Ising model on the simple cubic lattice, with J₁, J₂, J₄ and h

The infinite simple cubic lattice consists of the integer points (x, y, z), with metric R² = x² + y² + z². Each site has a spin σ = ±1, and H = Σ J σᵢσⱼ − Σ h σᵢ, counting each pair once, with couplings labelled by symmetry class.

class | R² | example | pairs per site
1 | 1 | (0,0,0) to (1,0,0) | 3
2 | 2 | (0,0,0) to (1,1,0) | 6
4 | 4 | (0,0,0) to (2,0,0) | 3

Bound the ground-state energy per site, E₀, for (J₁, J₂, J₄, h) = (3, 1, −1, 11), (4, 1, 1, 31), (3, 1, 1, 30) and (8, 3, 2, 28).

With spatial averages M = ⟨σ⟩ and C = ⟨σᵢσⱼ⟩, the energy per site is E = 3J₁C₁ + 6J₂C₂ + 3J₄C₄ − hM. An inequality that holds in every state of a small cluster can be averaged over all the cluster's symmetry images. That makes it a linear constraint on these moments in any configuration, periodic or not. Below, a, b, c, … are the values on a cluster's sites, in order, and brackets give the classes of their pairs. Each step adds a constraint that the last optimum violates, and minimizes E again. The steps were picked from a wider search, with the final certificate known.

For (3, 1, −1, 11), E = −11M + 9C₁ + 6C₂ − 3C₄. Term by term, E ≥ −29 at the moments (M, C₁, C₂, C₄) = (1, −1, −1, 1).
On the pair a (0,0,0), b (1,1,0) [in class 2], L₁ = ⟨(1−a)(1−b)⟩ = 1 − 2M + C₂ ≥ 0. It was −2 at the last optimum; now linear programming gives E ≥ −18 at (0, −1, −1, 1).
On the right triangle a (0,0,0), b (1,0,0), c (0,1,0) [ab, ac in class 1; bc in 2], ⟨(a+b+c)²⟩ = 3 + 4C₁ + 2C₂ ≥ 1, as the sum is odd, so L₂ = 1 + 2C₁ + C₂ ≥ 0. It was −2; now E ≥ −17 at (1, −1, 1, 1).
On (0,0,0), (1,0,0) [in class 1], L₃ = ⟨(1−a)(1−b)⟩ = 1 − 2M + C₁ ≥ 0. It was −2; now E ≥ −35/3 at (1/3, −1/3, −1/3, 1).
On the square a (0,0,0), b (1,0,0), c (0,1,0), d (1,1,0) [ab, ac, bd, cd in 1; ad, bc in 2], ⟨(a+b+c+d−1)²⟩ = 5 − 8M + 8C₁ + 4C₂ ≥ 1, so L₄ = 1 − 2M + 2C₁ + C₂ ≥ 0. It was −2/3; now E ≥ −9 at (0, 0, −1, 1).
On (1,0,0), (0,1,0), (0,0,1) [all pairs in class 2], (a+b+c)² ≥ 1 gives L₅ = 1 + 3C₂ ≥ 0. It was −2; now E ≥ −26/3 at (1/3, 0, −1/3, 1).
On the regular tetrahedron a (0,0,0), b (1,1,0), c (1,0,1), d (0,1,1) [all pairs in class 2], ⟨(a+b+c+d−1)²⟩ = 5 − 8M + 12C₂ ≥ 1, so L₆ = 1 − 2M + 3C₂ ≥ 0. It was −2/3; now E ≥ −17/2 at (1/2, 0, 0, 1).
The certificate is E + 17/2 = (3/4)L₁ + (9/2)L₄ + (1/4)L₆ + 3(1 − C₄), in which no term is negative. From above, a search of periodic cells suggests σ = −1 only at (0,0,0), with periods (1,1,1), (1,−1,1), (−1,1,1) (4-site cell). Per cell 6 of 12, 12 of 24 and 0 of 12 pairs are antiparallel, which matches the optimum, so E₀ = −17/2.
Relative to the ordering energy (a uniformly random configuration’s energy minus this one’s), 17/2, the gap went 241%, 112%, 100%, 37%, 5.9%, 2.0%, 0, and dropping one constraint reopens it to 28% (L₄) or 2.0% (L₆). Dropping just L₁ costs nothing. For general couplings the multipliers are (3h − 6J₁ − 12J₂)/4 on L₁, 3J₁/2 on L₄, (12J₂ − h)/4 on L₆ and −3J₄ on (1 − C₄). Varying h alone, the proof holds for 10 ≤ h ≤ 12. Below 10 the structure is beaten by σ = −1 only where y + z ≡ 0 mod 2 (2-site cell), with moments (0, −1/3, −1/3, 1).

For (4, 1, 1, 31), E = −31M + 12C₁ + 6C₂ + 3C₄. With L₁ to L₆, E ≥ −37/2 at (1/2, 0, 0, −1).
On (0,0,0), (2,0,0) [in class 4], L₇ = ⟨(1−a)(1−b)⟩ = 1 − 2M + C₄ ≥ 0. It was −1; now E ≥ −31/2 at (1/2, 0, 0, 0).
On the centred square a (0,−1,0), b (−1,0,0), c (0,0,0), d (1,0,0), e (0,1,0) [ac, bc, cd, ce in 1; ab, ad, be, de in 2; ae, bd in 4], ⟨(a+b+c+d+e−2)²⟩ = 9 − 20M + 8C₁ + 8C₂ + 4C₄ ≥ 1, so L₈ = 2 − 5M + 2C₁ + 2C₂ + C₄ ≥ 0. It was −1/2; now E ≥ −72/5 at (3/5, 1/5, 1/5, 1/5).
On a (0,−1,0), b (−1,0,0), c (0,0,0), d (1,0,0), e (0,1,0), f (0,0,1) [ac, bc, cd, ce, cf in 1; ab, ad, af, be, bf, de, df, ef in 2; ae, bd in 4], ⟨(a+b+c+d+e+f−3)²⟩ = 15 − 36M + 10C₁ + 16C₂ + 4C₄ ≥ 1, so L₉ = 7 − 18M + 5C₁ + 8C₂ + 2C₄ ≥ 0. It was −4/5; now E ≥ −14 at (1/2, 0, 1/4, 0).
The certificate is E + 14 = (15/2)L₃ + L₇ + L₈ + (1/2)L₉. Take σ = −1 only at (0,0,0), (2,1,0), (1,2,0), (1,0,1), (3,1,1), (0,2,1), (1,1,2), (0,1,3), with periods (2,2,2), (2,−2,2), (−2,2,2) (32-site cell). Per cell 48 of 96, 72 of 192 and 48 of 96 pairs are antiparallel, which matches the optimum, so E₀ = −14.
Relative to the ordering energy, 14, the gap went 32%, 11%, 2.9%, 0, and dropping one constraint reopens it to 47% (L₃), 14% (L₇), 1.4% (L₈) or 2.9% (L₉). As C₄ = −(3/4)L₃ + (1/2)L₇ + L₈ − (1/4)L₉, any configuration within ε of E₀ has −(1/2)ε ≤ C₄ ≤ ε.

For (3, 1, 1, 30), E = −30M + 9C₁ + 6C₂ + 3C₄. With L₁ to L₉, E ≥ −14 at (2/3, 1/3, 1/3, 1/3).
On the centred octahedron a (0,0,−1), b (0,−1,0), c (−1,0,0), d (0,0,0), e (1,0,0), f (0,1,0), g (0,0,1) [ad, bd, cd, de, df, dg in 1; ab, ac, ae, af, bc, be, bg, cf, cg, ef, eg, fg in 2; ag, bf, ce in 4], ⟨(a+b+c+d+e+f+g−4)²⟩ = 23 − 56M + 12C₁ + 24C₂ + 6C₄ ≥ 1, so L₁₀ = 11 − 28M + 6C₁ + 12C₂ + 3C₄ ≥ 0. It was −2/3; now E ≥ −96/7 at (5/7, 3/7, 3/7, 3/7).
The certificate is E + 96/7 = (6/7)L₁ + (45/7)L₃ + (12/7)L₇ + (3/7)L₁₀. Take σ = −1 only where 3x + y + 2z ≡ 0 mod 7 (7-site cell). Per cell 6 of 21, 12 of 42 and 6 of 21 pairs are antiparallel, which matches the optimum, so E₀ = −96/7.
Relative to the ordering energy, 96/7, the gap went 2.1%, 0, and dropping one constraint reopens it to 2.1% (L₁), 39% (L₃), 20% (L₇) or 2.1% (L₁₀). The simpler choice of σ = −1 only where x + 2y − z ≡ 0 mod 5 (5-site cell) has moments (3/5, 1/5, 1/3, 1/5), so the certificate's nonzero term is L₁ = 2/15, and it lies (6/7)·(2/15) = 4/35 above the lower bound.

For (8, 3, 2, 28), E = −28M + 24C₁ + 18C₂ + 6C₄. With L₁ to L₁₀, E ≥ −272/15 at (−1/15, −1/3, −1/3, −1).
On the sites of L₉, ⟨(a+b+2c+d+e+f−2)²⟩ = 13 − 28M + 20C₁ + 16C₂ + 4C₄ ≥ 1, so L₁₁ = 3 − 7M + 5C₁ + 4C₂ + C₄ ≥ 0. It was −8/15; now E ≥ −16 at (0, −2/3, 1/3, −1).
On a (0,−1,−1), b (−1,0,−1), c (0,0,−1), d (1,0,−1), e (0,1,−1), f (−1,−1,0), g (0,−1,0), k (1,−1,0), l (−1,0,0), m (0,0,0), o (1,0,0), p (−1,1,0), r (0,1,0), s (1,1,0), t (0,−1,1), u (−1,0,1), v (0,0,1), w (1,0,1), β (0,1,1), add these lines, whose means follow the arrows:
  −4(a + b + d + e + f + k + p + s + t + u + w + β) − 7(c + g + l + o + r + v) − 12m → −102M
  4(cm + gm + lm + mo + mr + mv) + 3(ac + ag + bc + bl + cd + ce + do + er + fg + fl + gk + gt + ko + lp + lu + os + ow + pr + rs + rβ + tv + uv + vw + vβ) → 96C₁
  2(am + bm + cg + cl + co + cr + dm + em + fm + gl + go + gv + km + lr + lv + mp + ms + mt + mu + mw + mβ + or + ov + rv) + ab + ad + af + ak + be + bf + bp + de + dk + ds + ep + es + ft + fu + kt + kw + pu + pβ + sw + sβ + tu + tw + uβ + wβ → 72C₂
  2(ae + at + bd + bu + dw + eβ + fk + fp + ks + ps + tβ + uw) + cv + gr + lo → 27C₄
Over 2¹⁹ states the least sum is −51, so L₁₂ = 17 − 34M + 32C₁ + 24C₂ + 9C₄ ≥ 0. It was −16/3; now E ≥ −40/3 at (1/3, −1/3, 1/3, −1/3).
The certificate is E + 40/3 = (22/27)L₄ + (8/27)L₈ + (28/27)L₁₁ + (14/27)L₁₂. Take σ = −1 only where x + y − z ≡ 0 mod 3 (3-site cell). Per cell 6 of 9, 6 of 18 and 6 of 9 pairs are antiparallel, which matches the optimum, so E₀ = −40/3.
Relative to the ordering energy, 40/3, the gap went 36%, 20%, 0, and dropping one constraint reopens it to 0.59% (L₄), 1.7% (L₁₁) or 20% (L₁₂). Dropping just L₈ costs nothing. The simpler choice of σ = −1 only where y + z ≡ 0 mod 2 (2-site cell) has moments (0, −1/3, −1/3, 1), so the certificate's nonzero terms are L₈ = 5/3, L₁₁ = 1 and L₁₂ = 22/3, and it lies (8/27)·(5/3) + (28/27)·1 + (14/27)·(22/3) = 16/3 above the lower bound.

The searches whose results were kept took 4 s.